Levels of the one-dimensional well x²/(1 + x²)⁴, from integrals of the potential

On the whole line, H = −d²/dx² − g v(x), with v = x²/(1 + x²)⁴. Write its levels as −κ², with κ₁ > κ₂ > …. Bound κ₁ for g = 2, 6, 15, 30, 50 and 150, using only integrals of v and its derivatives. Relative errors are in brackets.

Bounds are rounded outwards (lower ones down, upper ones up). Percentages come from the printed numbers.

The Faddeev–Zakharov trace identities say that Σκ = I₁ + m₀, Σκ³ = I₃ − 3m₂, Σκ⁵ = I₅ + 5m₄ and Σκ⁷ = I₇ − 7m₆. The I are the Korteweg–de Vries integrals below, and mₙ = −∫₀^∞ kⁿ ln|t(k)| dk/π, where t is the transmission amplitude. Since |t| ≤ 1, the mₙ are moments of a positive measure, and dropping them gives bounds that alternate in direction.

Here v′ = −2x(3x² − 1)/(1 + x²)⁵ and v″ = 2(1 − 18x² + 21x⁴)/(1 + x²)⁶. Over the whole line, and enclosed in interval arithmetic,
∫v = π/16 ≈ 0.19634954
∫v² = 9π/2048 ≈ 0.01380583
∫v³ = 195π/524288 ≈ 0.001168462
∫v⁴ = 2261π/67108864 ≈ 0.0001058450
∫v′² = 11π/512 ≈ 0.06749515
∫vv′² = 153π/131072 ≈ 0.003667173
∫v″² = 1131π/2048 ≈ 1.734932

I₁ = (1/4)∫gv ≈ 0.04908739g
I₃ = (3/16)∫g²v² ≈ 0.002588593g²
I₅ = (5/32)∫(g³v³ − g²v′²/2) ≈ 0.0001825722g³ − 0.005273059g²
I₇ = (35/256)∫(g⁴v⁴ − 2g³vv′² + g²v″²/5) ≈ 0.00001447100g⁴ − 0.001002743g³ + 0.04743955g²

For g ≤ 15 there is exactly one level: I₁ > 0 requires one, a wall at x = 0 removes at most one, and a validated node count finds none on either side of it. So κ₁ lies above I₁ and I₅^(1/5) (if I₅ > 0), and below I₃^(1/3) and I₇^(1/7). Cauchy–Schwarz does better: m₂² ≤ m₀m₄ raises the lower bound, and m₄² ≤ m₂m₆ lowers the upper one. Errors are measured from the middle of the node count's interval.
- g = 2: the four integrals are about 0.0981748, 0.0103544, −0.0196317 and 0.181968. So κ₁ is above 0.098 (41%), and below 0.218 (32%) and 0.784 (374%). Cauchy–Schwarz leaves 0.100 (40%) to 0.205 (24%), and node counting gives 0.1654 < κ₁ < 0.1655.
- g = 6: the four integrals are about 0.294524, 0.0931893, −0.150395 and 1.50999. So κ₁ is above 0.294 (27%), and below 0.454 (13%) and 1.061 (164%). Cauchy–Schwarz leaves 0.309 (23%) to 0.428 (6.3%), and node counting gives 0.4025 < κ₁ < 0.4026.
- g = 15: the four integrals are about 0.736311, 0.582433, −0.570257 and 8.02224. So κ₁ is above 0.736 (4.6%), and below 0.836 (8.4%) and 1.347 (75%). Cauchy–Schwarz leaves 0.752 (2.5%) to 0.793 (2.8%), and node counting gives 0.7715 < κ₁ < 0.7716.

With any number of levels, κ₁³ ≤ I₃, κ₁⁷ ≤ I₇ and κ₁² ≥ I₅/I₃. If κ₁³ has to exceed I₃/2, then κ₁⁵ + (I₃ − κ₁³)^(5/3) ≥ I₅ is stronger.
- g = 30: the four integrals are about 1.47262, 2.32973, 0.183696 and 27.3430. So κ₁ is below 1.33 (10%) and 1.61 (34%), and above 0.28 (77%). As I₁ exceeds the best upper bound, there are at least two levels. Node counting gives 1.205 < κ₁ < 1.206, and numerically κ ≈ 1.206 and 0.5467, whose cubes make up 82% of I₃.
- g = 50: the four integrals are about 2.45437, 6.47148, 9.63888 and 83.6998. So κ₁ is below 1.87 (14%) and 1.89 (15%), and above 1.22 (26%). As I₁ exceeds the best upper bound, there are at least two levels. Node counting gives 1.645 < κ₁ < 1.646, and numerically κ ≈ 1.645 and 1.122, whose cubes make up 91% of I₃.
- g = 150: the four integrals are about 7.36311, 58.2433, 497.537 and 5009.08. So κ₁ is below 3.88 (24%) and 3.38 (7.9%), and above 2.92 (6.8%). As I₁ exceeds twice the best upper bound, there are at least three levels. Node counting gives 3.133 < κ₁ < 3.134, and numerically κ ≈ 3.134, 2.910, 1.124 and 0.5261, whose cubes make up 98% of I₃.